Two-dimensional H in an anisotropic trap, odd in z: finding a lower bound with a short, complete proof

An electron moves in the xz plane at distance r from a charge 1 fixed at the origin, and at distance ρ from the z axis. A harmonic trap centred on the origin has frequency 1 along z and 3 across. E is the lowest level that is odd in z. In atomic units
  H = −∇²/2 + V, with V = −1/r + 9ρ²/2 + z²/2.
A large variational calculation gives a computed E, which guides the searches but is not used in the proofs. The task is to prove a lower bound without a basis set, and to find an upper bound.

The configurations are 0 ≤ ρ ≤ r, and V = −1/r + r²/2 + 4ρ². The lowest state is unique and has no nodes beyond those that its symmetry forces, so it is χ times a function of r and ρ², where χ = z. As ∇²χ = 0, ∇²(χf) = χΔf, where Δf = ∇²f + 2∇χ·∇f/χ. Then, off the axis,
  |∇r|² = 1, |∇ρ|² = 1, ∇r·∇ρ = ρ/r, Δr = 3/r, Δρ = 0.

The local energy of φ = χ exp(−S) is
  W = Hφ/φ = V + ΔS/2 − |∇S|²/2.
For any state ψ of this form, integration by parts gives ⟨ψ|H − W|ψ⟩ = ∫|∇ψ − ψ∇φ/φ|²/2 ≥ 0, so E ≥ inf W (Barta's inequality). Here S must be finite inside the region. It may have cusps, but no kink across a line, which would add a delta function to W. To be checked by hand, the proof must be short, so allow at most 20 terms in the numerator of W minus a constant, as one fraction in r and ρ. Limits are for ε → 0⁺. Proved bounds are rounded outwards.

A beam search adds simple terms to S one at a time, within that limit, with constants sized from the variational calculation. At each step it keeps up to three forms of S, judged by their gap to the computed E and the length of the numerator, and in all it tries about 200. The steps below retrace the winning form, and show in hindsight that all but the last fall short of the final bound. Each new term is compared with others that are picked afterwards, from those that do clearly worse, or from the best few of those that are too long for the search.

Start with S = αr, for which
  W = (3α − 2)/(2r) − α²/2 + r²/2 + 4ρ².
A search over simple configurations finds one that bounds inf W from above.
  At r = 1, ρ = 0 (along the axis), W is W₁ = −α²/2 + 3α/2 − 1/2.
So inf W ≤ W₁ = 5/8 − (2α − 3)²/8. Whatever the coefficients, that is at most 0.7.

Some candidates for a term βf, with all the coefficients optimized (computed):
  f | terms in the numerator | best β | inf W
  ρ²/(2 + r)² | 20 | 4.6 | 1.10
  ρ² | 5 | 0.80 | 1.41
  ln(2 + r) | 9 | −4.7 | 0.85
  ρ⁴/(0.5 + r²) | 28 | no gain (meaning under about 1% of what is left to gain)
  (r² − ρ²)/(2 + r)² | 20 | −4.3 | 1.08
  r² − ρ² | 6 | no gain
Another candidate within the limit, rρ²/(0.5 + r), does better at this step. But the winning form has f = ρ², for which Δf = 2, so that S = αr + βρ² and
  W = (3α − 2)/(2r) + β − α²/2 − 2αβρ²/r + r²/2 + 2(2 − β²)ρ².
A search over simple configurations finds a few that bound inf W from above.
  At r = 1, ρ = 0.5 (at 30° to the axis), W is W₁ = −α²/2 − αβ/2 − β²/2 + 3α/2 + β + 1/2.
  At r = 1, ρ = 0 (along the axis), W is W₂ = −α²/2 + 3α/2 + β − 1/2.
So inf W ≤ 2W₁/3 + W₂/3 = −α²/2 − αβ/3 − β²/3 + 3α/2 + β + 1/6 = 91/60 − (6α + 2β − 9)²/72 − (10β − 9)²/360. Whatever the coefficients, that is at most 1.52.

Some candidates for a term γf, with all the coefficients optimized (computed):
  f | terms in the numerator | best γ | inf W
  ln(0.3 + ρ²) | 11 | 0.022 | 1.43
  (r² − ρ²)/(3 + r²) | 24 | 1.4 | 1.53
  r² − ρ² | 6 | 0.40 | 1.78
  rρ²/(0.5 + r²) | 28 | −0.74 | 1.50
The winning form has f = r² − ρ², for which Δf = 6, so that S = αr + βρ² + γ(r² − ρ²) and
  W = (3α − 2)/(2r) + β + 3γ + r²/2 + 4ρ² − (α + 2γr)²/2 − (2βρ − 2γρ)²/2 − ρ(2βρ − 2γρ)(α + 2γr)/r.
A search over simple configurations finds a few that bound inf W from above.
  At r = 0.5, ρ = 0.5 (perpendicular to the axis), W is W₁ = −α²/2 − αβ − β²/2 + 3α + β + 3γ − 7/8.
  At r = 1.5, ρ = 0 (along the axis), W is W₂ = −α²/2 − 3αγ − 9γ²/2 + α + β + 3γ + 11/24.
So inf W ≤ W₁/2 + W₂/2 = −α²/2 − αβ/2 − 3αγ/2 − β²/4 − 9γ²/4 + 2α + β + 3γ − 5/24 = 43/24 − (2α + β + 3γ − 4)²/8 − (β − 3γ)²/8. Whatever the coefficients, that is at most 1.8.

Some candidates for a term δf, with all the coefficients optimized (computed):
  f | terms in the numerator | best δ | inf W
  ρ⁴/(0.5 + r)⁴ | 42 | −0.21 | 1.845
  ln(0.5 + r²) | 14 | no gain
  ln(0.5 + r² − ρ²) | 20 | 0.037 | 1.833
  rρ²/(1 + r) | 17 | 0.37 | 1.874
  ρ⁶/r⁵ | 13 | −0.017 | 1.824
  ln(1 + r) | 10 | no gain
The winning form has f = rρ²/(1 + r), for which Δf = 2r/(1 + r) + 7ρ²/(r(1 + r)) − 9ρ²/(1 + r)² + 2rρ²/(1 + r)³, so that S = αr + βρ² + γ(r² − ρ²) + δrρ²/(1 + r).
The optimum has α ≈ 0.667, β ≈ 1.07, γ ≈ 0.391 and δ ≈ 0.373. To leave room to round the coefficients, aim for E ≥ 1.87. No short proof of that is found, so settle for E ≥ 1.86.

Round the coefficients to fractions one at a time, optimizing the rest again. Repeat with larger denominators, and keep the shortest proof found. With S = 2r/3 + 16ρ²/15 + 23(r² − ρ²)/60 + 11rρ²/(30(1 + r)),
  ∂S/∂r = 2/3 + 23r/30 + 11ρ²/(30(1 + r)) − 11rρ²/(30(1 + r)²) = (20 + 63r + 66r² + 11ρ² + 23r³)/(30(1 + r)²)
  ∂S/∂ρ = 41ρ/30 + 11rρ/(15(1 + r)) = ρ(41 + 63r)/(30(1 + r))
  ΔS = 2/r + 133/30 + 11r/(15(1 + r)) + 77ρ²/(30r(1 + r)) − 33ρ²/(10(1 + r)²) + 11rρ²/(15(1 + r)³)
Multiply W − 1.86 by D = 1800r(1 + r)⁴, which is positive, one part at a time:
  D(V − 1.86) = −1800 − 10548r − 24192r² − 26388r³ + 7200rρ² − 11592r⁴ + 28800r²ρ² + 2052r⁵ + 43200r³ρ² + 3600r⁶ + 28800r⁴ρ² + 900r⁷ + 7200r⁵ρ²
  DΔS/2 = 1800 + 11190r + 27420r² + 2310ρ² + 33120r³ + 3960rρ² + 19740r⁴ + 1650r²ρ² + 4650r⁵
  D|∇S|²/2 = r(20 + 63r + 66r² + 11ρ² + 23r³)² + 2ρ²(1 + r)(20 + 63r + 66r² + 11ρ² + 23r³)(41 + 63r) + rρ²(1 + r)²(41 + 63r)²
    = 400r + 2520r² + 1640ρ² + 6609r³ + 11447rρ² + 9236r⁴ + 30950r²ρ² + 902ρ⁴ + 7254r⁵ + 40986r³ρ² + 2409rρ⁴ + 3036r⁶ + 26710r⁴ρ² + 1386r²ρ⁴ + 529r⁷ + 6867r⁵ρ²
  N = D(W − 1.86) = 242r + 708r² + 670ρ² + 123r³ − 287rρ² − 1088r⁴ − 500r²ρ² − 902ρ⁴ − 552r⁵ + 2214r³ρ² − 2409rρ⁴ + 564r⁶ + 2090r⁴ρ² − 1386r²ρ⁴ + 371r⁷ + 333r⁵ρ²
W is lowest near r = 0.96, ρ = 0.96, so try simple squares, including some that are small there, along with factors that can't be negative in any configuration, and choose among them by linear programming:
  N = 40(1 − r²)²(15r² + 14ρ²) + 7r³(6 − 7r²)² + 240r(1 − rρ²)² + 2(1 − r)²(54r² + 50ρ² + 50ρ⁴ + 9r⁵) + (87r + 2r² + 1002ρ² + 2209rρ² + 1486r²ρ² + 240r³ρ²)(r² − ρ²) + 2r + 10ρ² + 2r⁴ + 18r⁵ + 5r³ρ² + 44r⁴ρ² + 10r⁷ + 93r⁵ρ²
In the final forms, every term is a product of squares and of factors that are nonnegative in the allowed ranges, so W ≥ 1.86 everywhere, and E ≥ 1.86.

For an upper bound, try ψ = χP exp(−S), with S = αr and P a polynomial. With the parameters optimized (computed), a constant polynomial gives 2.5003. Add up to three more terms, one at a time, for as long as each closes at least 5% of the gap to the computed E and leaves the working short.
For the first of them, eight candidates are tried. The best, and a few of those that do clearly worse, would give:
  r³: 2.2979
  r⁴: 2.4283
  r² − ρ²: 2.0877
  r: 2.2778
  ρ⁴: 2.4224
Keep r² − ρ².
The other seven are tried for the next term, and are listed in the same way:
  r³: 2.0598
  r⁴: 2.0367
  rρ²: 2.0824
Keep r⁴.
The other six are tried for the next term, and are listed in the same way:
  ρ⁴: 2.0187
  r²: 2.0092
  ρ²: 2.0092
  r: 1.9907
Keep r.

Take S = 3r and P = 3 + 10(r² − ρ²) − r⁴ + 4r. By the variational principle E ≤ ⟨WP² + |∇P|²/2⟩/⟨P²⟩, where ⟨X⟩ is the mean of X with weight |χ|² exp(−2S). Here
  W = V + ΔS/2 − |∇S|²/2 = 7/(2r) − 9/2 + r²/2 + 4ρ²
  P² = 9 + 24r + 76r² − 60ρ² + 80r³ − 80rρ² + 94r⁴ − 200r²ρ² + 100ρ⁴ − 8r⁵ − 20r⁶ + 20r⁴ρ² + r⁸
  |∇P|²/2 = 8 + 80r − 80ρ²/r + 200r² − 200ρ² − 16r³ − 80r⁴ + 80r²ρ² + 8r⁶
Averaged over directions with weight |χ|², ρ² → r²/4, ρ⁴ → r⁴/8 and ρ⁶ → 5r⁶/64. The radial integral has the weight r³, with r from 0 to ∞. Every integrand is then a polynomial times an exponential, and ∫rⁿ exp(−kr) = n!/kⁿ⁺¹.
With the exact means, ⟨P²⟩ ≈ 106.445 and ⟨WP² + |∇P|²/2⟩ ≈ 212.259, which proves E ≤ 1.9941.

Together, 1.86 ≤ E ≤ 1.9941, a window of 0.1341.